BeB⁸⁺ at a bond length of 2, lowest δ state: a moment bootstrap for the energy, and which identities to add

An electron moves around two fixed nuclei on the z axis: A, of charge 5, at z = −1, and B, of charge 4, at z = 1. The boron nucleus is A, not B. The electron's distances are a from A and b from B. E is the lowest level with angular momentum 2 about the z axis. In atomic units, without the constant Coulomb energy between A and B,
  H = −∇²/2 + V, with V = −5/a − 4/b.
A large variational calculation gives E ≈ −3.13760 (computed), and the continuum for this symmetry starts at 0. The task is to prove a lower bound without a basis set.

The configurations are |a − b| ≤ 2 ≤ a + b. Let c = (a² + b² − 4)/(2ab), the cosine of the angle between the directions to A and B. The lowest state is unique and has no nodes beyond those that its symmetry forces, so it is χ times a function of a and b, where χ = (x + iy)². As ∇²χ = 0, ∇²(χf) = χΔf, where Δf = ∇²f + 2∇χ·∇f/χ. Then
  |∇a|² = 1, |∇b|² = 1, ∇a·∇b = c, Δa = 6/a, Δb = 6/b.

Let ψ be the lowest state, ⟨X⟩ the mean of X with weight |ψ|², and g = ∇ ln(ψ/χ). For any function f, ⟨f(H − E)⟩ = 0, which after integrating by parts reads
  ⟨f|g|²/2 + f(V − E) − Δf/4⟩ = 0.
For any vector field Y, integrating by parts gives
  ⟨Y·g + div Y/2⟩ = 0,
where div includes the weight |χ|², so that div(h∇v) = ∇h·∇v + hΔv. Here Y and ∇f must stay bounded near the charges, have no jumps, and grow at most like a power, so that no boundary term is left. The bootstrap keeps a few of these identities, forgets that they come from a wave function, and allows any probability distribution of the configuration and of g that satisfies them. The bound is the lowest energy of any allowed distribution. An identity that this distribution already satisfies can't improve it alone. One that it violates may not either, if other distributions tie with it. To prove a bound, add the identities with multipliers, so that f and Y become sums. Completing the square in g gives
  ⟨f(V − E) − Δf/4 + div Y/2 − |Y|²/(2f)⟩ ≤ 0, provided that f ≥ 0.
So if the function in these brackets is nowhere negative with E₀ in place of E, then (E − E₀)⟨f⟩ ≥ 0, and E ≥ E₀. “Proved” means that this was verified rigorously for all configurations by Bernstein subdivision. Proved bounds are rounded down, and the gaps and their percentages come from the bounds and E as printed. Limits are for ε → 0⁺, and a vanishing probability can still add to a mean that is large there. The distributions are rounded, so they meet even the kept identities only to within about 3% of their terms.

Each round scans a list of 18 simple identities for single additions, taking each f with its matching Y. It also looks for groups, by adding all the identities up to some degree and, if they gain, dropping the least useful in turn. It sets aside additions that gain too little, are numerically doubtful, or would bring more than 6 new identities or 17 in all. Of the rest it keeps the one with the largest estimate of ln(old gap/new gap)/(n + 1), even if another has a better bound. Here n is the number of identities added, and the gap is to the computed E. Any other additions shown are picked afterwards, and only if their bounds are worse and don't nearly tie. The tests on the distributions also come afterwards, and play no part in the choice.

Start with (1), (2) and (3):
  (1) f = 1: ⟨|g|²⟩/2 − 5⟨1/a⟩ − 4⟨1/b⟩ − E = 0.
  (2) Y = ∇a: ⟨∇a·g⟩ + 3⟨1/a⟩ = 0.
  (3) Y = ∇b: ⟨∇b·g⟩ + 3⟨1/b⟩ = 0.
With f = 1 and Y = 1.67∇a + 1.334∇b, E ≥ −4.52 is proved, which leaves a gap of 1.4 to the computed E.
The allowed distribution with the lowest energy is about this one (computed), which no wave function has:
  probability 1 at a = 2, b = 4 (on the axis, on the side of A), with g = −1.67∇a − 1.33∇b
  probability 0.75ε at a = 2 + ε, b = ε (at B), with g = −1.67∇a − 1.33∇b
  probability 0.5ε at a = ε, b = 2 + ε (at A), with g = −1.67∇a − 1.33∇b

Round 1. Some of the candidate identities, tested on this distribution with E = −4.52:
  (4) f = a: ⟨a|g|²⟩/2 − 3⟨1/a⟩/2 − 5 − 4⟨a/b⟩ − E⟨a⟩ = 0.
    Here the left side is 9.00 − 1.50 − 5.00 − 8.00 + 9.04 ≈ 3.54.
  (5) Y = a∇a: ⟨a∇a·g⟩ + 7/2 = 0.
    Here the left side is −6.00 + 3.50 ≈ −2.50.
  (6) Y = a∇b: ⟨a∇b·g⟩ + 3⟨a/b⟩ + ⟨c⟩/2 = 0.
    Here the left side is −6.00 + 6.00 + 0.50 ≈ 0.50.
  (7) f = b: ⟨b|g|²⟩/2 − 3⟨1/b⟩/2 − 4 − 5⟨b/a⟩ − E⟨b⟩ = 0.
    Here the left side is 18.0 − 1.5 − 4.0 − 15.0 + 18.1 ≈ 15.6.
  (8) Y = b∇a: ⟨b∇a·g⟩ + 3⟨b/a⟩ + ⟨c⟩/2 = 0.
    Here the left side is −12.0 + 9.0 + 0.5 ≈ −2.5.
  (9) Y = b∇b: ⟨b∇b·g⟩ + 7/2 = 0.
    Here the left side is −12.0 + 3.5 ≈ −8.5.
Adding identities to those kept so far would give (computed):
  (4), (5) and (6): E ≥ −3.63
  (5), (7), (8) and (9): E ≥ −3.18
Keep (5), (7), (8) and (9). Leaving one of them out would give, for example (computed):
  (7), (8) and (9) alone: E ≥ −3.62
  (5), (7) and (8) alone: E ≥ −3.24
With f = 1 + 0.207b and Y = (0.362 − 0.19a + b)∇a + (1.905 − 0.3b)∇b, E ≥ −3.18 is proved, which leaves a gap of 0.042.
The allowed distribution with the lowest energy is about this one (computed), which no wave function has:
  probability 0.502 at a = 2.13, b = 1.4 (on the side of B), with g = −1.05∇a − 1.15∇b
  probability 0.47 at a = 1.66, b = 2.54 (on the side of A), with g = −1.7∇a − 0.749∇b
  probability 0.016 at a = 5, b = 7 (on the axis, on the side of A), with g = −2.62∇a + 0.08∇b
  probability 0.012 at a = 0.15, b = 1.85 (between A and B, on the side of A), with g = −1.58∇a − 0.976∇b

Round 2. Some of the candidate identities, tested on this distribution with E = −3.18:
  (10) f = a²: ⟨a²|g|²⟩/2 − 7/2 − 4⟨a²/b⟩ − 5⟨a⟩ − E⟨a²⟩ = 0.
    Here the left side is 8.5 − 3.5 − 8.8 − 9.7 + 12.6 ≈ −0.9.
  (11) Y = a²∇a: ⟨a²∇a·g⟩ + 4⟨a⟩ = 0.
    Here the left side is −7.30 + 7.73 ≈ 0.43.
  (12) Y = a²∇b: ⟨a²∇b·g⟩ + 3⟨a²/b⟩ + ⟨ac⟩ = 0.
    Here the left side is −6.97 + 6.58 + 1.01 ≈ 0.62.
  (6) as above.
    Here the left side is −3.31 + 3.25 + 0.25 ≈ 0.19.
Adding identities to those kept so far would give (computed):
  (10), (11) and (12): E ≥ −3.168
  (6): E ≥ −3.166
Keep (6). With f = 1 + 0.306b and Y = (1.27 − 0.35a + 0.8b)∇a + (1.014 + 0.4a − 0.08b)∇b, E ≥ −3.168 is proved, which leaves a gap of 0.030.
The allowed distribution with the lowest energy is about this one (computed), which no wave function has:
  probability 0.59 at a = 2.09, b = 1.54 (on the side of B), with g = −1.2∇a − 1.17∇b
  probability 0.41 at a = 1.25, b = 2.38 (on the side of A), with g = −1.58∇a − 0.766∇b
  probability 0.15ε at a = 1/ε + 2, b = 1/ε (far away, on the axis, on the side of B), with g = −1.47∇a − 1.05∇b

Round 3. Some of the candidate identities, tested on this distribution with E = −3.168:
  (4) as above.
    Here the left side is 4.07 − 0.92 − 5.00 − 4.06 + 6.01 ≈ 0.10.
  (10) as above.
    Here the left side tends to +∞.
  (11) as above.
    Here the left side tends to −∞.
  (12) as above.
    Here the left side tends to −∞.
  (13) f = b³: ⟨b³|g|²⟩/2 − 6⟨b⟩ − 5⟨b³/a⟩ − 4⟨b²⟩ − E⟨b³⟩ = 0.
    Here the left side tends to +∞.
  (14) Y = b³∇a: ⟨b³∇a·g⟩ + 3⟨b³/a⟩ + 3⟨b²c⟩/2 = 0.
    Here the left side tends to −∞.
  (15) Y = b³∇b: ⟨b³∇b·g⟩ + 9⟨b²⟩/2 = 0.
    Here the left side tends to −∞.
  (16) f = b²: ⟨b²|g|²⟩/2 − 7/2 − 5⟨b²/a⟩ − 4⟨b⟩ − E⟨b²⟩ = 0.
    Here the left side tends to +∞.
  (17) Y = b²∇a: ⟨b²∇a·g⟩ + 3⟨b²/a⟩ + ⟨bc⟩ = 0.
    Here the left side tends to −∞.
  (18) Y = b²∇b: ⟨b²∇b·g⟩ + 4⟨b⟩ = 0.
    Here the left side tends to −∞.
Adding identities to those kept so far would give (computed):
  (4): E ≥ −3.1627
  (10), (11) and (12): E ≥ −3.1497
  (13), (14) and (15): E ≥ −3.1501
  (16), (17) and (18): E ≥ −3.1492
Keep (16), (17) and (18). Leaving one of them out would give, for example (computed):
  (16) and (17) alone: E ≥ −3.1502
With f = 1 + 0.04b + 0.006b² and Y = (0.8355 − 0.185a + 0.59b − 0.03b²)∇a + (1.173 + 0.17a − 0.29b + 0.02b²)∇b, E ≥ −3.1496 is proved, which leaves a gap of 0.012.
The allowed distribution with the lowest energy is about this one (computed), which no wave function has:
  probability 0.371 at a = 1.19, b = 1.92 (on the side of A), with g = −1.49∇a − 0.812∇b
  probability 0.33 at a = 1.84, b = 2.92 (on the side of A), with g = −1.68∇a − 0.693∇b
  probability 0.23 at a = 2.1, b = 1.2 (on the side of B), with g = −1.05∇a − 1.15∇b
  probability 0.069 at a = 4.5, b = 2.5 (on the axis, on the side of B), with g = −1.13∇a − 1.18∇b

Round 4. Some of the candidate identities, tested on this distribution with E = −3.1496:
  (11) as above.
    Here the left side is −8.05 + 7.37 ≈ −0.68.
  (12) as above.
    Here the left side is −7.56 + 6.18 + 1.04 ≈ −0.34.
  (4) as above.
    Here the left side is 3.92 − 0.92 − 5.00 − 3.86 + 5.80 ≈ −0.06.
Adding identities to those kept so far would give (computed):
  (11): E ≥ −3.1454
  (12): E ≥ −3.1477
  (4): E ≥ −3.1469
Keep (11). With f = 1 + 0.0713b + 0.008b² and Y = (1.145 − 0.19a + 0.46b − 0.015a² − 0.007b²)∇a + (0.8472 + 0.3a − 0.167b + 0.007b²)∇b, E ≥ −3.1457 is proved, which leaves a gap of 0.0081.
The allowed distribution with the lowest energy is about this one (computed), which no wave function has:
  probability 0.32 at a = 1.08, b = 1.88 (on the side of A), with g = −1.52∇a − 0.759∇b
  probability 0.33 at a = 1.95, b = 2.96 (on the side of A), with g = −1.57∇a − 0.78∇b
  probability 0.18 at a = 2.03, b = 1.12 (on the side of B), with g = −1.1∇a − 1.17∇b
  probability 0.17 at a = 2.98, b = 1.98 (on the side of B), with g = −1.13∇a − 1.23∇b

Round 5. Some of the candidate identities, tested on this distribution with E = −3.1457:
  (13) as above.
    Here the left side is 28.1 − 12.7 − 34.6 − 19.7 + 38.6 ≈ −0.3.
  (14) as above.
    Here the left side is −25.0 + 20.8 + 4.4 ≈ 0.2.
  (15) as above.
    Here the left side is −21.9 + 22.1 ≈ 0.2.
  (12) as above.
    Here the left side is −7.07 + 6.14 + 1.03 ≈ 0.10.
  (4) as above.
    Here the left side is 3.99 − 0.92 − 5.00 − 3.93 + 5.85 ≈ −0.01.
Adding identities to those kept so far would give (computed):
  (13), (14) and (15): E ≥ −3.1453
  (12): E ≥ −3.1437
  (4): E ≥ −3.1442
Keep (12). With f = 1 − 0.0676b + 0.024b² and Y = (0.9897 − 0.088a + 0.33b − 0.03a² − 0.01b²)∇a + (0.9821 + 0.14a − 0.317b + 0.027a² + 0.04b²)∇b, E ≥ −3.1439 is proved, which leaves a gap of 0.0063.
One more round was tried, but did not end in a better proved bound.

With 13 identities, the gap is 0.46% of the first one, and 0.20% of the binding energy.